The magnetization curve of the spin-(½, ½, 1, ½) Heisenberg chain of corner-sharing pentagons

Each cell n ∈ ℤ has spins aₙ, bₙ, cₙ and dₙ of lengths ½, ½, 1 and ½ (ħ = 1), and

H = H₀ − h Sᶻ_total, with H₀ = Σₙ [−aₙ·bₙ − bₙ·dₙ − dₙ·aₙ₊₁ + aₙ·cₙ + cₙ·aₙ₊₁].

Bound M, the ground state's Sᶻ per cell, for h ≥ 0.

Bounds on energies, M and h are rounded outwards (lower ones down, upper ones up). Widths come from the printed bounds.

Let e(h) be the ground-state energy per cell. At h = 1.6, the translates of

K = −0.5 a₁·b₁ − 0.5 a₂·b₂ − b₁·d₁ − d₁·a₂ + 0.5 a₁·c₁ + 0.5 a₂·c₂ + c₁·a₂ − 0.25 aᶻ₁ − 1.35 aᶻ₂ − 0.75 bᶻ₁ − 0.85 bᶻ₂ − 1.25 cᶻ₁ − 0.35 cᶻ₂ − 1.6 dᶻ₁

add up to H. The lowest sectors of K begin at −4.009 for total Sᶻ = 3/2 (47 states), −4.2443 for 5/2 (23), −4.227 for 7/2 (7) and −3.75 for 9/2 (1). So e(1.6) ≥ −4.245.

Below, L ≤ e comes in the same way from clusters of up to ten spins, with optimized weights. These are separate certificates, which are not printed, and L(1.6) = −4.214 improves on the bound from K. A matrix-product state with ⟨H₀⟩ ≤ ε and magnetization m (both rounded safely) gives e ≤ U = ε − hm, rounded up. Reversing all spins shows that M ≥ 0 for h > 0. A ground state at h is a trial state at h′, so (h′ − h)M ≤ U(h) − L(h′), and the best h′ on each side gives the last column. A cluster certificate proves M = 2.5 for h > 2.501.

h | ε | m | U | L | proved M
0 | −2.118 | 0.5 | −2.118 | −2.179 | within ±0.65
0.2 | −2.118 | 0.5 | −2.218 | −2.247 | 0.19 to 0.91
0.4 | −1.9801 | 0.9487 | −2.3595 | −2.399 | 0.56 to 1.37
0.6 | −1.8052 | 1.303 | −2.587 | −2.632 | 0.94 to 1.58
0.8 | −1.6736 | 1.5 | −2.8736 | −2.909 | 1.20 to 1.67
1 | −1.6736 | 1.5 | −3.1736 | −3.217 | 1.35 to 1.74
1.2 | −1.5679 | 1.5914 | −3.4775 | −3.539 | 1.42 to 1.83
1.4 | −1.4139 | 1.7105 | −3.8086 | −3.875 | 1.49 to 1.91
1.6 | −1.2707 | 1.806 | −4.1603 | −4.214 | 1.57 to 2.00
1.8 | −1.1157 | 1.8972 | −4.5306 | −4.57 | 1.65 to 2.11
2 | −0.9325 | 1.9935 | −4.9195 | −4.957 | 1.76 to 2.18
2.2 | −0.6945 | 2.1067 | −5.3292 | −5.372 | 1.89 to 2.31
2.4 | −0.3188 | 2.2694 | −5.7653 | −5.791 | 2.02 to 2.43
2.6 | 0.25 | 2.5 | −6.25 | −6.25 | 2.5

The trial states stay at m ≈ 1/2 (1/5 of saturation) from h = 0 to 0.2, but with U − L up to 0.061 there, M is held only loosely. The trial state at h = 0 has, averaged over n, ⟨aᶻₙ⟩ = 0.322, ⟨bᶻₙ⟩ = 0.438, ⟨cᶻₙ⟩ = −0.698, ⟨dᶻₙ⟩ = 0.438, ⟨aₙ·bₙ⟩ = 0.227, ⟨bₙ·dₙ⟩ = 0.247, ⟨dₙ·aₙ₊₁⟩ = 0.227, ⟨aₙ·cₙ⟩ = −0.708 and ⟨cₙ·aₙ₊₁⟩ = −0.708.

The trial states stay at m ≈ 3/2 (3/5 of saturation) from h = 0.8 to 1, but with U − L up to 0.0434 there, M is held only loosely. The trial state at h = 0.8 has, averaged over n, ⟨aᶻₙ⟩ = 0.003, ⟨bᶻₙ⟩ = 0.472, ⟨cᶻₙ⟩ = 0.553, ⟨dᶻₙ⟩ = 0.472, ⟨aₙ·bₙ⟩ = 0.099, ⟨bₙ·dₙ⟩ = 0.245, ⟨dₙ·aₙ₊₁⟩ = 0.099, ⟨aₙ·cₙ⟩ = −0.615 and ⟨cₙ·aₙ₊₁⟩ = −0.615.

At h = 1, the rows 0.6 and 1.6 give (−2.632 + 3.1736)/0.4 ≤ M ≤ (−3.1736 + 4.214)/0.6. That interval depends on the cluster (a run of sites in the order a₁, b₁, c₁, d₁, a₂, …) as follows. The row a₁…c₂ beats the −4.245 of K on the same cluster, because K has simple weights in place of the optimal ones.

best of up to three clusters of each length, by the sum of both L | L(0.6) | L(1.6) | M(1) | width, as a part of saturation | time
a₁…a₂ | −2.998 | −4.366 | 0.43 to 1.99 | 62% | 0.05 s
b₁…c₂ | −2.681 | −4.386 | 1.23 to 2.03 | 32% | 0.1 s
a₁…c₂ | −2.665 | −4.23 | 1.27 to 1.77 | 20% | 0.1 s
a₁…d₂ | −2.661 | −4.229 | 1.28 to 1.76 | 19% | 0.2 s
a₁…a₃ | −2.647 | −4.217 | 1.31 to 1.74 | 17% | 0.6 s
first table (up to 10 spins) | −2.632 | −4.214 | 1.35 to 1.74 | 16% | 2 s

The rounded table can't prove an exactly flat plateau, but it limits how wide one can be. A state of magnetization M has ⟨H₀⟩ ≥ L + hM for every row of the first table. To be a ground state it must lie at or below every trial energy, which is possible only between the fields listed here for chosen values of M.

M | ⟨H₀⟩ ≥ | lowest h | highest h
1/2 | −2.147 | 0 | (−1.9801 + 2.147)/(0.9487 − 0.5) ≤ 0.38
3/2 | −1.709 | (−1.709 + 1.9801)/(1.5 − 0.9487) ≥ 0.49 | (−1.4139 + 1.709)/(1.7105 − 1.5) ≤ 1.41